Raising a lower bound a few operators at a time: 4 electrons in 4 orbitals of the anion CC(C)=C1[CH-]S1 with its C1–C2–C4–S dihedral at 100°

The anion C₅H₇S⁻ (SMILES CC(C)=C1[CH-]S1, with its heavy atoms numbered from the left), turned about its C2–C4 bond so that the dihedral C1–C2–C4–S is 100° (from 174°). Bond lengths in Å: C2–C4 1.33; C4–C5 1.40; C4–S 1.78. We keep 4 electrons in 4 localized RHF/6-31G orbitals, and freeze the other 50. Filled in the mean field: 1 = sp(C4) − sp(C5), 2 = π(C2–C4). Empty: 3 = π*(C4–C5), 4 = σ*(C2–C4–S).

Let a_p and b_p remove an up and a down electron from orbital p, and E_pq = a_p†a_q + b_p†b_q. Then H = Σ h_pq E_pq + ½ Σ (pq|rs) (E_pq E_rs − δ_qr E_ps) is defined by these rounded integrals, with h_pq = h_qp and (pq|rs) = (qp|rs) = (rs|pq). Any others are set to zero. That can drop small repulsion integrals, apart from their mean field, which we add to h. With that and the rounding, this H is only a model of the active space. Energies are in millihartree.
h11 = −1184, h22 = −1057, h33 = −949, h44 = −651, h12 = 23, h13 = 26, h14 = −3, h23 = −17, h24 = 2, h34 = −4
(11|11) = 507, (11|22) = 229, (11|33) = 400, (11|44) = 302, (22|22) = 477, (22|33) = 325, (22|44) = 335, (33|33) = 491, (33|44) = 417, (44|44) = 477
(12|12) = 5, (13|13) = 105, (14|14) = 8, (23|23) = 18, (24|24) = 55, (34|34) = 22
(11|12) = −4, (11|13) = 82, (11|14) = −9, (11|23) = 27, (11|24) = −34, (11|34) = −6, (22|12) = 7, (22|13) = −58, (22|14) = 11, (22|23) = −26, (22|24) = 63, (22|34) = −19, (33|12) = −17, (33|13) = −51, (33|14) = 7, (33|23) = 37, (33|24) = −42, (44|12) = −14, (44|13) = −70, (44|14) = 15, (44|23) = 21, (44|24) = −49, (44|34) = 7
(12|13) = 11, (12|14) = −4, (12|23) = −8, (12|24) = 11, (12|34) = 2, (13|14) = −14, (13|23) = −10, (13|24) = 8, (13|34) = 2, (14|23) = 3, (14|24) = −2, (14|34) = −8, (23|24) = −25, (23|34) = −2, (24|34) = −6

E₀ is the lowest energy of this finite-basis H for 4 electrons with total spin 0. ⟨H⟩ is linear in the moments γ_pq = ⟨E_pq⟩ and Γ(pq|rs) = ⟨E_pq E_rs⟩ − δ_qr γ_ps, the spin-free one- and two-electron reduced density matrices (RDMs). As H is real, we can take the state to be real, with γ_pq = γ_qp and Γ(pq|rs) = Γ(rs|pq) = Γ(qp|sr). Minimizing ⟨H⟩ over all values of the moments that meet a chosen set of necessary conditions is a semidefinite program, and gives a lower bound (the variational 2-RDM method, or bootstrap).

Our operators are the excitations E_pq, the triplet excitations M_pq = √6 b_p†a_q, the singlet pairs S_pq = b_q a_p + b_p a_q, the triplet pairs T_pq = √6 a_q a_p, the hole pairs S† and T†, and c_p = √2 a_p and c†. The square roots only clear fractions. Averaging a state over all directions of its spin leaves γ and Γ unchanged, so we always do so, for trial states too. Then γ and Γ determine the averages of our operators' products. Normal ordering gives
⟨E_pq†E_rs⟩ = δ_pr γ_qs + Γ(qp|rs)
⟨M_pq†M_rs⟩ = 3δ_pr γ_qs − Γ(qp|rs) − 2Γ(qs|rp)
⟨S_pq†S_rs⟩ = Γ(pr|qs) + Γ(ps|qr)
⟨T_pq†T_rs⟩ = Γ(pr|qs) − Γ(ps|qr)
For holes, add 2δ_pq w_rs + 2δ_rs w_pq − δ_ps w_rq − δ_rq w_ps to each Γ(pq|rs), where w = δ − γ.

The N-representability conditions that we impose are:
- Sum rules, two for the number of electrons and one for the total spin: Σ γ_pp = 4, Σ_r Γ(pq|rr) = 3γ_pq and Σ_r Γ(pr|rq) = 0.
- Box bounds: 0 ≤ γ_pp ≤ 2, 0 ≤ Γ(pp|qq) ≤ 4, and any other γ is within ±1 and Γ within ±2.
- ⟨A†A⟩ ≥ 0 for each single operator A above.
- The square O†O has ⟨O†O⟩ ≥ 0 for every real combination O of the operators in a chosen basis, so that their moment matrix ⟨A†B⟩ is positive semidefinite. It has a block for each type of operator, and the constant 1 counts as type E. Complete blocks give the P (S, T), Q (S†, T†) and G (E, M) conditions.

This H is small enough to diagonalize, so we do that first. To make a trial state, we take the main kets of the exact lowest state, and optimize and round their amplitudes. This trial state, which we don't normalize, gives an upper bound. In its kets, pq creates the singlet pair a_p†b_q† + a_q†b_p†, and pp creates a_p†b_p†.
ψ = 500|11 22⟩ − 69|22 33⟩ − 26|11 44⟩ − 21|13 22⟩ + 14|11 34⟩ − 11|11 33⟩ − 9|12 33⟩ − 8|11 24⟩ + 6|22 34⟩ + 3|12 34⟩ + 3|33 44⟩ − 2|13 24⟩
Its energy is U ≈ −2612.174, and its correlation energy, counted from its first ket, is 20. The orbitals hold 1.96, 1.99, 0.04 and 0.01 electrons. By the gap we mean U minus the lower bound, and by a gain or loss a rise or fall of the lower bound. We also solve with complete blocks beforehand, and use that bound and E₀ to judge our progress and decide when to stop.

We start with the operators that come nearest to annihilating ψ, those whose ⟨A†A⟩ in ψ is under 0.2 times its average over all states with this number and spin:
Block E: all but the constant, E11, E22, E31, E32, E41 and E42
Block M: all but M31, M32, M41 and M42
Block S: all but S11, S12 and S22
Block S†: all but S33†, S34† and S44†
Block T: all but T12
Block T†: all but T34†
Block c: c3, c4
Block c†: c1†, c2†
The bound is then −3216.

At each step we look for single operators or small groups that would rule out the current minimizer, and shortlist them, mainly by cheap estimates that use ψ. We try each candidate by solving again, and keep the one that raises the bound most per operator. Those that we show or work through are picked afterwards: the winner, and a sample that favours large gains and violations. Choices are made before rounding, and ties or very near ties are broken arbitrarily. Gains, losses and computed bounds follow from the rounded gaps, so a very small gain or loss shows as zero. Moments, matrix entries, weights and other diagnostics are each rounded from unrounded values, so they can disagree in the last digits, or show as zero when small. Numbers are computed in floating point unless they are called proved. Proved bounds are rounded outwards, and the windows between them come from the printed numbers, as do percentages. By the minimizer we mean the optimal moments, taken near their analytic centre if they aren't unique.

The dual solution is a certificate: it writes ⟨H⟩ as the bound plus nonnegative terms, such as weighted squares. A term's slack is its value in ψ, so the slacks add up to the gap and show where the bound, or ψ, falls short. In a tight certificate, an operator's square can therefore have a large weight only if the operator nearly annihilates ψ. A certificate's split into squares isn't unique, so squares that we quote in different places can come from different splits.

Step 1. The gap is 604. We try 28 candidates.
The off-diagonal moments that lower the minimizer's energy most, relative to ψ, are Γ(13|13) = −2 (−0.27 in ψ; coefficient 105 in ⟨H⟩, counting every term with this moment), Γ(22|24) = −1 (−0.03 in ψ; coefficient 126 in ⟨H⟩) and Γ(24|24) = −2 (−0.10 in ψ; coefficient 55 in ⟨H⟩).
As a check, we then solve for each operator not yet in block E, with these gains: the constant → 4; E11 → 4; E22 → 4; E31 → 307; E32 → 183; E41 → 94; E42 → 237.
And for each not yet in block M: M31 → 310; M32 → 214; M41 → 122; M42 → 233.
And for each not yet in block S: S11 → 262; S12 → 76; S22 → 243.
And for each not yet in block S†: S33† → 271; S34† → 182; S44† → 134.
And for each not yet in block T: T12 → 4.
And for each not yet in block T†: T34† → 4.
And for each not yet in block c: c1 → 2; c2 → 2.
And for each not yet in block c†: c3† → 0; c4† → 4.
The best of these is also the best of our candidates. We keep M31, which moves an electron from sp(C4) − sp(C5) to π*(C4–C5) and flips its spin. To see why M13 and M31 go together, note that M13|22 33⟩ = −M31|11 22⟩. These kets have amplitudes −69 and 500 in ψ, so they cancel in M13 − 0.14 M31. Its square averages to 0.0031 in ψ, against 0.11 for M13 alone. The new certificate has M31 in the square of M13 − 0.27 M14 − 0.25 M11 − 0.15 M31 + …, with weight 114, and its cross terms with M31 supply all of the coefficient 105 of Γ(13|13) in ⟨H⟩.

In tables, O combines the new operators, and perhaps some already in the basis, so that its square has a negative average at the minimizer.

Step 2. The gap is 293.9. We try 21 candidates, and show 7.
Slack in each block or other part of the certificate, leaving out any that rounds to zero: box bounds 288, E 1, M 2, S 1, S† 2.
Terms with most slack, taking at most one from each block: 55(2 + Γ(24|24)) has 104; 50(2 − Γ(23|24)) has 97.
Off the diagonal, the energy is lowered most by Γ(22|24) = −1.00 (−0.03 in ψ; coefficient 126 in ⟨H⟩), Γ(24|24) = −2 (−0.10 in ψ; coefficient 55 in ⟨H⟩), Γ(23|24) = 2 (0.05 in ψ; coefficient −50 in ⟨H⟩) and Γ(23|23) = −2 (−0.04 in ψ; coefficient 18 in ⟨H⟩).
The minimizer has Γ(23|23) = −2 (−0.04 in ψ; coefficient 18 in ⟨H⟩), Γ(23|24) = 2 (0.05 in ψ; coefficient −50 in ⟨H⟩), γ22 = 1.99, γ33 = 0.04, γ34 = −0.01, γ44 = 0.00, Γ(23|32) = −0.04, Γ(23|42) = 0.01 and Γ(24|42) = 0.00. For O = E23 − E24 + E32,
⟨O†O⟩ = [γ33 + Γ(23|32)] + [γ44 + Γ(24|42)] + [γ22 + Γ(23|32)] − 2[γ34 + Γ(23|42)] + 2Γ(23|23) − 2Γ(23|24) = 0.00 + 0.00 + 1.95 + 0.00 − 4.00 − 4.00 = −6.05, against 1.8 in ψ.
Adding E32 would constrain Γ(23|24) and Γ(23|23), whose box-bound terms have slack 97 + 35 = 132. It gains 145.9.
Other candidates:
add | O | ⟨O†O⟩ | in ψ | gain
1 | E24 + 0.6 | −0.84 | 0.33 | 1.9
E42 | E14 − E24 − E42 | −6.0 | 1.8 | 224.7
M32 | M23 − M24 − M32 | −18 | 5.3 | 158.3
M32, M41, M42 | M24 + 0.4 M32 + 0.4 M41 − 0.4 M42 | −12 | 2.5 | 288.4
M42 | M14 − M24 + M42 | −18 | 5.4 | 206.9
S22 | S22 − S34 + S44 | −12 | 3.4 | 234.3
We keep S22, which takes a singlet pair from π(C2–C4). The new certificate has S22 in the square of S44 − 0.91 S34 + 0.33 S33 + 0.19 S22 + …, with weight 73, and its cross terms with S22 supply all of the coefficient 55 of Γ(24|24) in ⟨H⟩.

Step 3. The gap is 59.6. We try 17 candidates, and show 9.
Terms with most slack: 13(2 + Γ(13|24)) has 26; 8.0(2 + Γ(14|14)) has 16.
(a) The minimizer has Γ(14|14) = −2 (0.00 in ψ; coefficient 8 in ⟨H⟩), γ11 = 1.95, γ44 = 0.02, Γ(11|44) = 0.03 and Γ(14|41) = −0.01. For O = M14 − 0.6 M41,
⟨O†O⟩ = [3γ44 − 2Γ(11|44) − Γ(14|41)] + 0.36[3γ11 − 2Γ(11|44) − Γ(14|41)] + 3.6Γ(14|14) = 0.01 + 2.09 − 7.20 = −5.10, against 2.1 in ψ.
Adding M41 would constrain Γ(13|24), Γ(14|14) and Γ(14|24), whose box-bound terms have slack 26 + 16 + 8 = 50. It gains 47.4.
(b) The minimizer has Γ(13|24) = −2 (−0.03 in ψ; coefficient 16 in ⟨H⟩), Γ(14|23) = 0.80 (0.00 in ψ; coefficient 6 in ⟨H⟩), Γ(11|22) = 3.87, Γ(12|21) = −1.89, Γ(33|44) = 0.01 and Γ(34|43) = 0.01. For O = T34 + 0.4 T12,
⟨O†O⟩ = [Γ(33|44) − Γ(34|43)] + 0.16[Γ(11|22) − Γ(12|21)] + 0.8[Γ(13|24) − Γ(14|23)] = 0.00 + 0.92 − 2.24 = −1.32, against 0.92 in ψ.
Adding T12 would constrain Γ(13|24), whose box-bound term has slack 26. It gains 21.9.
(c) The minimizer has Γ(14|24) = 2 (0.00 in ψ; coefficient −4 in ⟨H⟩) and Γ(44|44) = 0.01. For O = S44 − 0.8 S12,
⟨O†O⟩ = 2Γ(44|44) + 0.64[Γ(11|22) + Γ(12|21)] − 3.2Γ(14|24) = 0.02 + 1.27 − 6.40 = −5.11, against 1.3 in ψ.
Adding S12 would constrain Γ(13|24) and Γ(14|24), whose box-bound terms have slack 26 + 8 = 34. It gains 28.2.
Gains from other candidates: E42 → 30.0; M42 → 9.1; S33† → 4.0; S34† → 16.0; S44† → 22.6; T34† → 21.9.
We keep M41, which moves an electron from sp(C4) − sp(C5) to σ*(C2–C4–S) and flips its spin. The new certificate has M41 in the square of M23 − 0.8 M13 + 0.53 M33 + 0.31 M14 − 0.15 M41 + …, with weight 28, and its cross terms with M41 supply all of the coefficient 8 of Γ(14|14) in ⟨H⟩.

If a square averages to −v at the minimizer, forcing it up to zero should raise the bound by about kv²/2, where k is its stiffness. A new operator often gains more than that, since it allows other squares too. One extra solve gives the stiffness of every square: 1/k = gᵀ(∇²Φ)⁻¹g, where g is the gradient of that average with respect to the independent moments, and Φ = −μ Σ log det is the interior-point solver's barrier, summed over the blocks and scalar inequalities, at the central path's point with μ = gap/200. These estimates can be a poor guide, so we leave them out at steps where box bounds account for much of the gap, and out of a step's table, or its set of worked examples, if that has an estimate far above the gap.

Step 4. The gap is 12.18. We try 17 candidates, and show 8.
The minimizer has Γ(13|24) = −0.48 (−0.03 in ψ; coefficient 16 in ⟨H⟩) and Γ(12|21) = −1.86 (−1.95 in ψ; coefficient 5 in ⟨H⟩). For A = T12† and B = T34†,
⟨A†A⟩ = 6 − 3γ11 − 3γ22 + Γ(11|22) − Γ(12|21) = 0.00
⟨A†B⟩ = Γ(13|24) − Γ(14|23) = −0.77, ⟨B†B⟩ = 6 − 3γ33 − 3γ44 + Γ(33|44) − Γ(34|43) = 5.71
So O = A + 0.1B has ⟨O†O⟩ = −0.10, against 0.054 in ψ.
Adding T34† would give the enlarged matrix the lowest eigenvalue −0.10, whose eigenvector's square has stiffness 120, which suggests a gain of 0.60. It gains 1.42.
Other candidates:
add | lowest eigenvector of the enlarged matrix | eigenvalue −v | eigenvector's square in ψ | k | kv²/2 | gain
E31 | 0.9 E24 + 0.4 E13 + 0.3 E31 − 0.06 E14 + … | −0.14 | 0.085 | 150 | 1.5 | 2.02
E42 | 0.8 E13 − 0.4 E14 + 0.4 E24 + 0.3 E42 + … | −0.095 | 0.13 | 220 | 1.0 | 1.45
M32 | 0.8 M23 + 0.5 M14 − 0.2 M32 − 0.2 M24 + … | −0.30 | 0.28 | 66 | 3.0 | 5.29
S11 | S33 + 0.2 S22 − 0.2 S34 + 0.2 S11 + … | −0.089 | 0.11 | 370 | 1.5 | 2.15
S33† | 0.8 S22† + 0.6 S11† + 0.2 S33† − 0.04 S12† + … | −0.22 | 0.081 | 140 | 3.4 | 5.50
S44† | S22† − 0.2 S12† − 0.1 S11† + 0.09 S44† + … | −0.024 | 0.012 | 1300 | 0.37 | 1.27
T12 | T34 + 0.1 T12 + … | −0.10 | 0.10 | 120 | 0.60 | 1.42
We keep S33†, which puts a singlet pair into π*(C4–C5). Note that S11†|22 33⟩ = S33†|11 22⟩. These kets have amplitudes −69 and 500 in ψ, so they cancel in S11† + 0.14 S33†. Its square averages to 0.0012 in ψ, against 0.075 for S11† alone. The new certificate has S33† in the square of S11† + 0.43 S13† + 0.3 S22† + 0.14 S33† + …, with weight 72, and its cross terms with S33† supply 39 of the coefficient 105 of Γ(13|13) in ⟨H⟩.

Step 5. The gap is 6.68. We try 18 candidates, and show 9.
(a) The minimizer has Γ(13|24) = −0.34 (−0.03 in ψ; coefficient 16 in ⟨H⟩) and Γ(23|24) = 0.12 (0.05 in ψ; coefficient −50 in ⟨H⟩). For A = M24, B = M14 and C = M32,
⟨A†A⟩ = 3γ44 − 2Γ(22|44) − Γ(24|42) = 0.028
⟨A†B⟩ = −2Γ(12|44) − Γ(14|42) = −0.004, ⟨B†B⟩ = 3γ44 − 2Γ(11|44) − Γ(14|41) = 0.041
⟨A†C⟩ = −3Γ(23|24) = −0.37, ⟨B†C⟩ = −2Γ(13|24) − Γ(14|23) = 0.45, ⟨C†C⟩ = 3γ22 − 2Γ(22|33) − Γ(23|32) = 5.82
So O = A − 0.9B + 0.13C has ⟨O†O⟩ = −0.035, against 0.068 in ψ.
Adding M32 would give eigenvalue −0.068 and stiffness 480, so we expect 1.1. It gains 1.52.
(b) The minimizer has Γ(13|24) = −0.34 (−0.03 in ψ; coefficient 16 in ⟨H⟩) and Γ(23|24) = 0.12 (0.05 in ψ; coefficient −50 in ⟨H⟩). For A = M24, B = M14, C = M32 and D = M42,
⟨A†A⟩ = 3γ44 − 2Γ(22|44) − Γ(24|42) = 0.028
⟨A†B⟩ = −2Γ(12|44) − Γ(14|42) = −0.004, ⟨B†B⟩ = 3γ44 − 2Γ(11|44) − Γ(14|41) = 0.04
⟨A†C⟩ = −3Γ(23|24) = −0.37, ⟨B†C⟩ = −2Γ(13|24) − Γ(14|23) = 0.45, ⟨C†C⟩ = 3γ22 − 2Γ(22|33) − Γ(23|32) = 5.82
⟨A†D⟩ = −3Γ(24|24) = 0.43, ⟨B†D⟩ = −3Γ(14|24) = −0.24, ⟨C†D⟩ = −2Γ(22|34) − Γ(23|42) = 0.02, ⟨D†D⟩ = 3γ22 − 2Γ(22|44) − Γ(24|42) = 5.90
So O = A − 0.8B + 0.1C − 0.1D has ⟨O†O⟩ = −0.094, against 0.040 in ψ.
Adding M32 and M42 would give eigenvalue −0.12 and stiffness 250, so we expect 1.8. They gain 3.88, and separately they gain 1.52 and 1.92.
Gains from other candidates: E31 and E42 → 1.83; E41 → 0.34; M42 → 1.92; S11 → 1.18; S12 → 0.70; S34† → 1.39; S34† and S44† → 2.96.
We keep M32 and M42. Note that M24|11 44⟩ = −M42|11 22⟩. These kets have amplitudes −26 and 500 in ψ, so they cancel in M24 − 0.052 M42. Its square averages to 0.0049 in ψ, against 0.021 for M24 alone. The new certificate has M42 in the square of M24 − 0.48 M23 + 0.18 M11 − 0.09 M42 + …, with weight 81, and its cross terms with M42 supply −20 of the coefficient −50 of Γ(23|24) in ⟨H⟩.

Step 6. The gap is 2.795. We try 16 candidates.
Terms with most slack: the square of M23 + 0.32 M14 − 0.29 M13 − 0.14 M33 + … with weight 49 has 1.0.
As a check, we then solve for each operator not yet in block E, with these gains: the constant → 0.003; E11 → 0.003; E22 → 0.003; E31 → 0.470; E32 → 0.041; E41 → 0.002; E42 → 0.296.
And for each not yet in block S: S11 → 0.119; S12 → 0.018.
And for each not yet in block S†: S34† → 0.139; S44† → 0.205.
And for each not yet in block T: T12 → 0.031.
And for each not yet in block T†: T34† → 0.031.
The best of these is also the best of our candidates. We keep E31, which moves an electron from sp(C4) − sp(C5) to π*(C4–C5). Note that E13|22 33⟩ = E31|11 22⟩. These kets have amplitudes −69 and 500 in ψ, so they cancel in E13 + 0.14 E31. Its square averages to 0.0083 in ψ, against 0.045 for E13 alone. The new certificate has E31 in the square of E24 + 0.99 E13 + 0.78 E34 + 0.21 E31 + …, with weight 11, and its cross terms with E31 supply 4.4 of the coefficient 16 of Γ(13|24) in ⟨H⟩.

Step 7. The gap is 2.325. We try 14 candidates, and show 8.
(a) The minimizer has Γ(22|22) = 1.972 (1.988 in ψ). For A = S22†, B = S24† and C = S34†,
⟨A†A⟩ = 4 − 4γ22 + 2Γ(22|22) = 0.0101
⟨A†B⟩ = −2γ24 + 2Γ(22|24) = −0.0028, ⟨B†B⟩ = 2 − γ22 − γ44 + Γ(22|44) + Γ(24|42) = 0.0058
⟨A†C⟩ = 2Γ(23|24) = 0.125, ⟨B†C⟩ = −γ23 + Γ(23|44) + Γ(24|43) = 0.031, ⟨C†C⟩ = 2 − γ33 − γ44 + Γ(33|44) + Γ(34|43) = 1.95
So O = A + 0.7B − 0.08C has ⟨O†O⟩ = −0.0020, against 0.011 in ψ.
Adding S34† would give eigenvalue −0.0046 and stiffness 12000, so we expect 0.13. It gains 0.264.
(b) The minimizer has Γ(14|14) = −0.09 (0.00 in ψ; coefficient 8 in ⟨H⟩) and Γ(22|22) = 1.972 (1.988 in ψ). For A = S22†, B = S11†, C = S33† and D = S44†,
⟨A†A⟩ = 4 − 4γ22 + 2Γ(22|22) = 0.010
⟨A†B⟩ = 2Γ(12|12) = 0.008, ⟨B†B⟩ = 4 − 4γ11 + 2Γ(11|11) = 0.079
⟨A†C⟩ = 2Γ(23|23) = −0.06, ⟨B†C⟩ = 2Γ(13|13) = −0.55, ⟨C†C⟩ = 4 − 4γ33 + 2Γ(33|33) = 3.88
⟨A†D⟩ = 2Γ(24|24) = −0.29, ⟨B†D⟩ = 2Γ(14|14) = −0.19, ⟨C†D⟩ = 2Γ(34|34) = 0.00, ⟨D†D⟩ = 4 − 4γ44 + 2Γ(44|44) = 3.97
So O = A + 0.9B + 0.1C + 0.1D has ⟨O†O⟩ = −0.036, against 0.029 in ψ.
Adding S44† would give eigenvalue −0.025 and stiffness 1200, so we expect 0.38. It gains 0.588.
Gains from other candidates: E11, E32 and E42 → 0.549; E22 → 0.219; E22, E32 and E42 → 0.576; E42 → 0.332; S11 → 0.516; T12 → 0.025.
We keep S44†, which puts a singlet pair into σ*(C2–C4–S). Note that S22†|11 44⟩ = S44†|11 22⟩. These kets have amplitudes −26 and 500 in ψ, so they cancel in S22† + 0.052 S44†. Its square averages to 0.0080 in ψ, against 0.019 for S22† alone. The new certificate has S44† in the square of S22† + 0.63 S12† + 0.39 S11† + 0.06 S44† + …, with weight 41, and its cross terms with S44† supply 10 of the coefficient 55 of Γ(24|24) in ⟨H⟩.

Step 8. The gap is 1.737. We try 16 candidates, and show 9.
Slack by part: E 0.56, M 0.61, S 0.08, S† 0.45, T 0.02, T† 0.02.
(a) The minimizer has Γ(13|31) = 0.0027 (0.0004 in ψ; coefficient 105 in ⟨H⟩) and Γ(11|23) = −0.04 (0.00 in ψ; coefficient 54 in ⟨H⟩). For A = T13, B = T14 and C = T12,
⟨A†A⟩ = Γ(11|33) − Γ(13|31) = 0.0058
⟨A†B⟩ = Γ(11|34) − Γ(13|41) = −0.0091, ⟨B†B⟩ = Γ(11|44) − Γ(14|41) = 0.0156
⟨A†C⟩ = Γ(11|23) − Γ(12|31) = −0.062, ⟨B†C⟩ = Γ(11|24) − Γ(12|41) = −0.14, ⟨C†C⟩ = Γ(11|22) − Γ(12|21) = 5.84
So O = A + 0.7B + 0.03C has ⟨O†O⟩ = −0.0036, against 0.0033 in ψ.
Adding T12 would give eigenvalue −0.0026 and stiffness 5600, so we expect 0.019. It gains 0.037.
(b) The minimizer has Γ(13|24) = −0.13 (−0.03 in ψ; coefficient 16 in ⟨H⟩). For A = E24, B = E13, C = E31 and D = E42,
⟨A†A⟩ = γ44 + Γ(24|42) = 0.015
⟨A†B⟩ = Γ(13|42) = 0.0137, ⟨B†B⟩ = γ33 + Γ(13|31) = 0.049
⟨A†C⟩ = Γ(13|24) = −0.125, ⟨B†C⟩ = Γ(13|13) = −0.274, ⟨C†C⟩ = γ11 + Γ(13|31) = 1.96
⟨A†D⟩ = Γ(24|24) = −0.125, ⟨B†D⟩ = Γ(13|24) = −0.125, ⟨C†D⟩ = Γ(13|42) = 0.01, ⟨D†D⟩ = γ22 + Γ(24|42) = 1.99
So O = A + 0.8B + 0.2C + 0.1D has ⟨O†O⟩ = −0.016, against 0.028 in ψ.
Adding E42 would give eigenvalue −0.015 and stiffness 7200, so we expect 0.81. It gains 0.404.
Gains from other candidates: E11, E32 and E42 → 0.821; E11 and E42 → 0.645; E32 → 0.104; S11 → 0.100; S12 → 0.022; S34† → 0.320; T34† → 0.037.
We keep E42, which moves an electron from π(C2–C4) to σ*(C2–C4–S). The new certificate has E42 in the square of E24 − 0.7 E23 + 0.57 E13 − 0.3 E14 + 0.1 E42 + …, with weight 21, and its cross terms with E42 supply −1.3 of the coefficient −4 of Γ(14|24) in ⟨H⟩.

Step 9. The gap is 1.333. We try 10 candidates, and show 6.
Terms with most slack: the square of E24 − 0.7 E23 + 0.57 E13 − 0.3 E14 + … with weight 21 has 0.34; the square of S11† + 0.98 S22† + 0.67 S12† + 0.52 S24† + … with weight 36 has 0.30; the square of M34 − 0.91 M44 + 0.25 M11 + 0.16 M14 + … with weight 28 has 0.21.
(a) The minimizer has Γ(34|34) = −0.0005 (0.0022 in ψ; coefficient 22 in ⟨H⟩), Γ(14|14) = −0.018 (0.000 in ψ; coefficient 8 in ⟨H⟩), Γ(24|24) = −0.118 (−0.103 in ψ; coefficient 55 in ⟨H⟩), Γ(11|11) = 1.95, Γ(12|12) = 0.01, Γ(13|13) = −0.275, Γ(22|22) = 1.98, Γ(23|23) = −0.036, Γ(33|33) = 0.0381 and Γ(44|44) = 0.008. For O = S33 + 0.8 S44 + 0.15 S11 + 0.07 S22,
⟨O†O⟩ = 2Γ(33|33) + 1.28Γ(44|44) + 0.045Γ(11|11) + 0.0098Γ(22|22) + 3.2Γ(34|34) + 0.6Γ(13|13) + 0.28Γ(23|23) + 0.48Γ(14|14) + 0.224Γ(24|24) + 0.042Γ(12|12) = 0.1936 (diagonal) − 0.2113 (cross terms) = −0.0177, against 0.0038 in ψ.
Adding S11 would give eigenvalue −0.011 and stiffness 1400, so we expect 0.085. It gains 0.106.
(b) For A = S22†, B = S34† and C = S44†,
⟨A†A⟩ = 4 − 4γ22 + 2Γ(22|22) = 0.0175
⟨A†B⟩ = 2Γ(23|24) = 0.137, ⟨B†B⟩ = 2 − γ33 − γ44 + Γ(33|44) + Γ(34|43) = 1.95
⟨A†C⟩ = 2Γ(24|24) = −0.237, ⟨B†C⟩ = −2γ34 + 2Γ(34|44) = 0.01, ⟨C†C⟩ = 4 − 4γ44 + 2Γ(44|44) = 3.97
So O = A − 0.07B + 0.06C has ⟨O†O⟩ = −0.0064, against 0.0026 in ψ.
Adding S34† would give eigenvalue −0.0091 and stiffness 7700, so we expect 0.32. It gains 0.398.
Gains from other candidates: E11 → 0.241; E32 → 0.188; T12 → 0.052; T34† → 0.052.
We keep S34†, which puts a singlet pair into π*(C4–C5) and σ*(C2–C4–S). The new certificate has S34† in the square of S22† + 0.44 S11† + 0.1 S23† − 0.07 S34† + …, with weight 76, and its cross terms with S34† supply −21 of the coefficient −50 of Γ(23|24) in ⟨H⟩.

Step 10. The gap is 0.935. We try 9 candidates, and show 7.
add | eigenvector | −v | in ψ | k | kv²/2 | gain
1 | 0.7 E13 + 0.6 E24 − 0.2 E23 + 0.1 + … | −0.0086 | 0.0055 | 8500 | 0.31 | 0.342
E11 | 0.7 E13 + 0.6 E24 − 0.2 E23 + 0.05 E11 + … | −0.0088 | 0.0057 | 8100 | 0.31 | 0.349
E22 | 0.7 E13 + 0.6 E24 − 0.2 E23 + 0.05 E22 + … | −0.0087 | 0.0057 | 8100 | 0.31 | 0.334
E32 | 0.8 E24 − 0.4 E23 + 0.3 E13 − 0.04 E32 + … | −0.0030 | 0.0050 | 82000 | 0.37 | 0.192
S11 | 0.7 S44 + 0.6 S33 + 0.2 S13 + 0.1 S11 + … | −0.0074 | 0.0016 | 1700 | 0.047 | 0.066
T12 | 0.8 T13 + 0.6 T14 − 0.06 T24 + 0.015 T12 + … | −0.00078 | 0.0025 | 17000 | 0.005 | 0.009
T34† | 0.8 T24† − 0.6 T23† − 0.06 T13† − 0.015 T34† + … | −0.00078 | 0.0025 | 17000 | 0.005 | 0.009
We keep E11, which counts the electrons in sp(C4) − sp(C5).

Step 11. The gap is 0.586. We try 8 candidates, and show 6.
add | eigenvector | −v | in ψ | k | kv²/2 | gain
1 | 0.5 E34 + 0.3 E33 + 0.3 E11 − 0.5 + … | −0.00050 | 0.0014 | 150000 | 0.019 | 0.032
E22 | 0.6 E34 + 0.3 E33 − 0.3 E44 − 0.3 E22 + … | −0.0010 | 0.0010 | 64000 | 0.032 | 0.032
E32 | 0.8 E24 + 0.5 E13 − 0.3 E23 − 0.04 E32 + … | −0.0031 | 0.0011 | 91000 | 0.44 | 0.273
E41 | 0.9 E13 − 0.2 E14 − 0.2 E23 − 0.013 E41 + … | −0.00030 | 0.0013 | 860000 | 0.039 | 0.028
S11 | 0.7 S44 + 0.6 S33 + 0.2 S13 + 0.1 S11 + … | −0.0087 | 0.0015 | 1800 | 0.068 | 0.074
S12 | 0.9 S34 − 0.4 S44 − 0.3 S24 + 0.02 S12 + … | −0.00053 | 0.00054 | 65000 | 0.009 | 0.010
We keep E32, which moves an electron from π(C2–C4) to π*(C4–C5).

With 12 operators added, the bound is −2612.487 and the gap is 0.313. We stop here, because little is left to gain in this way.

To judge what completing one block would gain, we can add up kv²/2 over the negative eigenvectors that it would have at the last minimizer:
block | lowest eigenvalue | Σ kv²/2 | gain
E | −0.0016 | 0.15 | 0.130
S | −0.010 | 0.088 | 0.064
T | −0.00094 | 0.031 | 0.030
T† | −0.00094 | 0.031 | 0.030
Completing every block, which gives all of P, Q and G, would leave a gap of 0.120. Adding the T1 and T2 conditions as well, ⟨O†O + OO†⟩ ≥ 0 for every cubic O, would leave 0.038.

To see which of the first 10 choices still matter, we take each out of the final basis in turn:
operators | gain when added | loss if removed now
M31 | 310 | 0.032
S22 | 234.3 | 0.171
M41 | 47.4 | 0.049
S33† | 5.50 | 1.246
M32, M42 | 3.88 | 0.047
E31 | 0.470 | 1.124
S44† | 0.588 | 1.078
E42 | 0.404 | 0.729
S34† | 0.398 | 0.603
E11 | 0.349 | 0.430

Call an orbital full if it holds over 1.5 electrons in ψ, empty if under 0.5, and otherwise half-full. This is what the bound loses when a whole class of operators is taken out of the basis, leaving aside the constant and any linear operators:
block | takes electrons from | puts them into | operators | loss
E | full | full | 3 | 0.434
E | empty | full | 4 | 2.266
E | full | empty | 3 | 2.207
E | empty | empty | 4 | 0.054
M | full | full | 4 | 0.078
M | empty | full | 4 | 0.067
M | full | empty | 4 | 0.115
M | empty | empty | 4 | 0.034
S | empty, full | – | 4 | 0.133
S | full, full | – | 1 | 0.171
S | empty, empty | – | 3 | 0.350
S† | – | full, full | 3 | 9.52
S† | – | empty, full | 4 | 0.741
S† | – | empty, empty | 3 | 3.65
T | empty, full | – | 4 | 0.000
T | empty, empty | – | 1 | 0.000
T† | – | full, full | 1 | 0.000
T† | – | empty, full | 4 | 0.000

Every eigenstate is also stationary, with ⟨[H, E_pq]⟩ = 0, which is linear in the same moments.
This is what the most violated of these conditions would have gained at step 5, where the gap was 6.68 and our choice gained 3.88:
condition | value at the minimizer | gain
⟨[H, E13]⟩ = 0 | −4.9 | 0.02
⟨[H, E14]⟩ = 0 | 4.0 | 0.02
⟨[H, E23]⟩ = 0 | 4.7 | 0.03
⟨[H, E24]⟩ = 0 | −20 | 0.34
⟨[H, E34]⟩ = 0 | 3.2 | 0.21
Imposing them for all p and q gains 0.59 at that step, 0.008 with the final basis, and 0.000 with complete blocks.

The sum-of-squares certificate for the conditions that we chose, rounded to rational numbers and verified in exact arithmetic, proves E₀ ≥ −2612.488. These are some of its main squares:
weight | operator | slack
153 | E24 − 0.24 E23 − 0.12 E14 + 0.06 E42 + … | 0.020
129 | S11† + 0.54 S13† + 0.12 S33† + 0.09 S12† + … | 0.069
115 | S22† + 0.38 S24† − 0.24 S23† + 0.13 S12† + … | 0.006
87 | E13 − 0.24 E23 − 0.2 E14 + 0.15 E31 + … | 0.040
73 | M11 + 0.57 M33 + 0.25 M34 + 0.12 M21 + … | 0.037
21 | M13 − 0.48 M23 − 0.48 M14 − 0.17 M33 + … | 0.025
Since E24 takes an electron from the nearly empty σ*(C2–C4–S), it nearly annihilates ψ, and its square averages to only 0.0082 there.

With the trial state, we have proved −2612.488 ≤ E₀ ≤ −2612.173, a window of 0.315, or 1.6% of ψ's correlation energy. Our earlier diagonalization gave E₀ ≈ −2612.212, so the lower bound is off by 0.276 and the upper by 0.039.